An expectation value from energy bounds for a sextic-plus-octic potential on the line

(a) A particle on the line has H = −d²/dx² + V with V = x⁸/4 + x⁶/2 (ħ²/2m = 1). E₀ is its lowest energy. Enclose ⟨x²⟩₀, the average in the eigenstate of energy E₀.
(b) As in (a), with V = x⁸/2 + x⁶/2.
(c) As in (a), with V = 9x⁸ + x⁶/2.

Bounds are rounded outwards (lower ones down, upper ones up). Gaps and percentages come from the rounded numbers as printed.

(a) The ground state has no node, so work among even states. By symmetry all formulas are written for x > 0.

If H + λO ≥ e, then E₀ + λ⟨O⟩₀ ≥ e. With an upper bound on E₀, each sign of λ bounds ⟨O⟩₀ from one side. Here O = x². Take ψ = (1 + x²)φ with φ = e^(−3x²/2), so that ψ′/φ = −3x³ − x. Averaging over the normalized φ², ⟨xⁿ⁺²⟩/⟨xⁿ⟩ = (n + 1)/6, so ⟨x²⟩ = 1/6, ⟨x⁴⟩ = 1/12, ⟨x⁶⟩ = 5/72, ⟨x⁸⟩ = 35/432, ⟨x¹⁰⟩ = 35/288 and ⟨x¹²⟩ = 385/1728. Then
  norm = ⟨x⁴ + 2x² + 1⟩ = 1/12 + 1/3 + 1 = 17/12
  kinetic = ⟨9x⁶ + 6x⁴ + x²⟩ = 5/8 + 1/2 + 1/6 = 31/24
  potential = ⟨x¹²/4 + x¹⁰ + 5x⁸/4 + x⁶/2⟩ = 385/6912 + 35/288 + 175/1728 + 5/144 = 2165/6912
and E₀ ≤ (31/24 + 2165/6912)/(17/12) = 11093/9792 < 1.133. That decimal is used below.

For real W(x), integrating ‖ψ′ + Wψ‖² by parts gives H = A†A + U, with A = d/dx + W and U = V + W′ − W² (W(0) = 0 leaves no boundary term). As A†A ≥ 0, H ≥ inf U, and a number lies under U if the difference can be written with no negative term.

With λ = 2, V becomes x⁸/4 + x⁶/2 + 2x². For W = 3x/2,
  W′ = 3/2 and W² = 9x²/4
  U = x⁸/4 + x⁶/2 − x²/4 + 3/2
  U − 23/16 = x⁸/4 + x⁶/2 − x²/4 + 1/16 = (1/4)(x⁴ + x² − 1/2)² ≥ 0
so H + 2O ≥ 23/16 > 1.437. Hence ⟨O⟩₀ ≥ (23/16 − 1.133)/2 = 609/4000 > 0.152.

With λ = −1, V becomes x⁸/4 + x⁶/2 − x². For W = 7x³/10 + 13x/20,
  W′ = 21x²/10 + 13/20 and W² = 49x⁶/100 + 91x⁴/100 + 169x²/400
  U = x⁸/4 + x⁶/100 − 91x⁴/100 + 271x²/400 + 13/20
  U − 13/20 = x⁸/4 + x⁶/100 − 91x⁴/100 + 271x²/400 = x²(x² − 1)²(x²/4 + 73/220) + (49/275)x²(x² − 39/28)² ≥ 0
so H − O ≥ 13/20 = 0.65. Hence ⟨O⟩₀ ≤ (13/20 − 1.133)/(−1) = 483/1000 = 0.483.

So 0.152 ≤ ⟨x²⟩₀ ≤ 0.483, a gap of 85% of the observable's standard deviation (0.388). Numerically (uncertified) ⟨x²⟩₀ ≈ 0.3128. On the same scale the lower bound misses it by 41%, and the upper by 44%.

(b) Take ψ = (1 + x²)φ with φ = e^(−3x²/2), so that ψ′/φ = −3x³ − x. Averaging over the normalized φ², ⟨xⁿ⁺²⟩/⟨xⁿ⟩ = (n + 1)/6, so ⟨x²⟩ = 1/6, ⟨x⁴⟩ = 1/12, ⟨x⁶⟩ = 5/72, ⟨x⁸⟩ = 35/432, ⟨x¹⁰⟩ = 35/288 and ⟨x¹²⟩ = 385/1728. Then
  norm = ⟨x⁴ + 2x² + 1⟩ = 1/12 + 1/3 + 1 = 17/12
  kinetic = ⟨9x⁶ + 6x⁴ + x²⟩ = 5/8 + 1/2 + 1/6 = 31/24
  potential = ⟨x¹²/2 + 3x¹⁰/2 + 3x⁸/2 + x⁶/2⟩ = 385/3456 + 35/192 + 35/288 + 5/144 = 1555/3456
and E₀ ≤ (31/24 + 1555/3456)/(17/12) = 6019/4896 < 1.230. That decimal is used below.

With λ = 3, V becomes x⁸/2 + x⁶/2 + 3x². For W = 7x/4,
  W′ = 7/4 and W² = 49x²/16
  U = x⁸/2 + x⁶/2 − x²/16 + 7/4
  U − 87/50 = x⁸/2 + x⁶/2 − x²/16 + 1/100 = (x² − 1/5)²(x⁴/2 + 7x²/10 + 1/4) + x⁴/100 + 19x²/2000 ≥ 0
so H + 3O ≥ 87/50 = 1.74. Hence ⟨O⟩₀ ≥ (87/50 − 1.23)/3 = 17/100 = 0.17.

With λ = −1, V becomes x⁸/2 + x⁶/2 − x². For W = 11x⁴/16 + x,
  W′ = 11x³/4 + 1 and W² = 121x⁸/256 + 11x⁵/8 + x²
  U = 7x⁸/256 + x⁶/2 − 11x⁵/8 + 11x³/4 − 2x² + 1
  U − 1691/2187 = (x − 2/3)²[(x − 4/3)²(7x⁴/256 + 7x³/64 + 449x²/576 + 29x/24 + 31/108) + 59x²/144 + 4x/27] + 109x²/2916 ≥ 0
so H − O ≥ 1691/2187 > 0.773. Hence ⟨O⟩₀ ≤ (1691/2187 − 1.23)/(−1) < 0.457.

So 0.170 ≤ ⟨x²⟩₀ ≤ 0.457, a gap of 80% of the observable's standard deviation (0.357). Numerically (uncertified) ⟨x²⟩₀ ≈ 0.2881. On the same scale the lower bound misses it by 33%, and the upper by 47%.

(c) Take ψ = (1 + 3x²)φ with φ = e^(−3x²), so that ψ′/φ = −18x³. Averaging over the normalized φ², ⟨xⁿ⁺²⟩/⟨xⁿ⟩ = (n + 1)/12, so ⟨x²⟩ = 1/12, ⟨x⁴⟩ = 1/48, ⟨x⁶⟩ = 5/576, ⟨x⁸⟩ = 35/6912, ⟨x¹⁰⟩ = 35/9216 and ⟨x¹²⟩ = 385/110592. Then
  norm = ⟨9x⁴ + 6x² + 1⟩ = 3/16 + 1/2 + 1 = 27/16
  kinetic = ⟨324x⁶⟩ = 45/16
  potential = ⟨81x¹² + 117x¹⁰/2 + 12x⁸ + x⁶/2⟩ = 1155/4096 + 455/2048 + 35/576 + 5/1152 = 6995/12288
and E₀ ≤ (45/16 + 6995/12288)/(27/16) = 41555/20736 < 2.005. That decimal is used below.

With λ = 7, V becomes 9x⁸ + x⁶/2 + 7x². For W = 27x⁴/16 + 3x,
  W′ = 27x³/4 + 3 and W² = 729x⁸/256 + 81x⁵/8 + 9x²
  U = 1575x⁸/256 + x⁶/2 − 81x⁵/8 + 27x³/4 − 2x² + 3
  U − 593/200 = (x − 4/5)²[(x − 1/4)²(1575x⁴/256 + 1587x³/128 + 1741x²/128 + 147x/16 + 7/8) + 267x⁵/512 + 18537x⁴/4096] + 1161x⁵/10240 + 2419x⁴/51200 ≥ 0
so H + 7O ≥ 593/200 = 2.965. Hence ⟨O⟩₀ ≥ (593/200 − 2.005)/7 = 24/175 > 0.137.

With λ = −7, V becomes 9x⁸ + x⁶/2 − 7x². For W = 29x⁴/10 + 4x/5,
  W′ = 58x³/5 + 4/5 and W² = 841x⁸/100 + 116x⁵/25 + 16x²/25
  U = 59x⁸/100 + x⁶/2 − 116x⁵/25 + 58x³/5 − 191x²/25 + 4/5
  U − 1/6 = (x − 1/2)²[(x − 3/2)²(59x⁴/100 + 3271x³/2025 + 2411x²/600 + 2059x/450 + 2903/4800) + 1508x⁵/2025 + 239x⁴/540] + (1/2)(x − 243/320)² + 2957/614400 ≥ 0
so H − 7O ≥ 1/6 > 0.166. Hence ⟨O⟩₀ ≤ (1/6 − 2.005)/(−7) = 1103/4200 < 0.263.

So 0.137 ≤ ⟨x²⟩₀ ≤ 0.263, a gap of 58% of the observable's standard deviation (0.217). Numerically (uncertified) ⟨x²⟩₀ ≈ 0.1765. On the same scale the lower bound misses it by 18%, and the upper by 40%.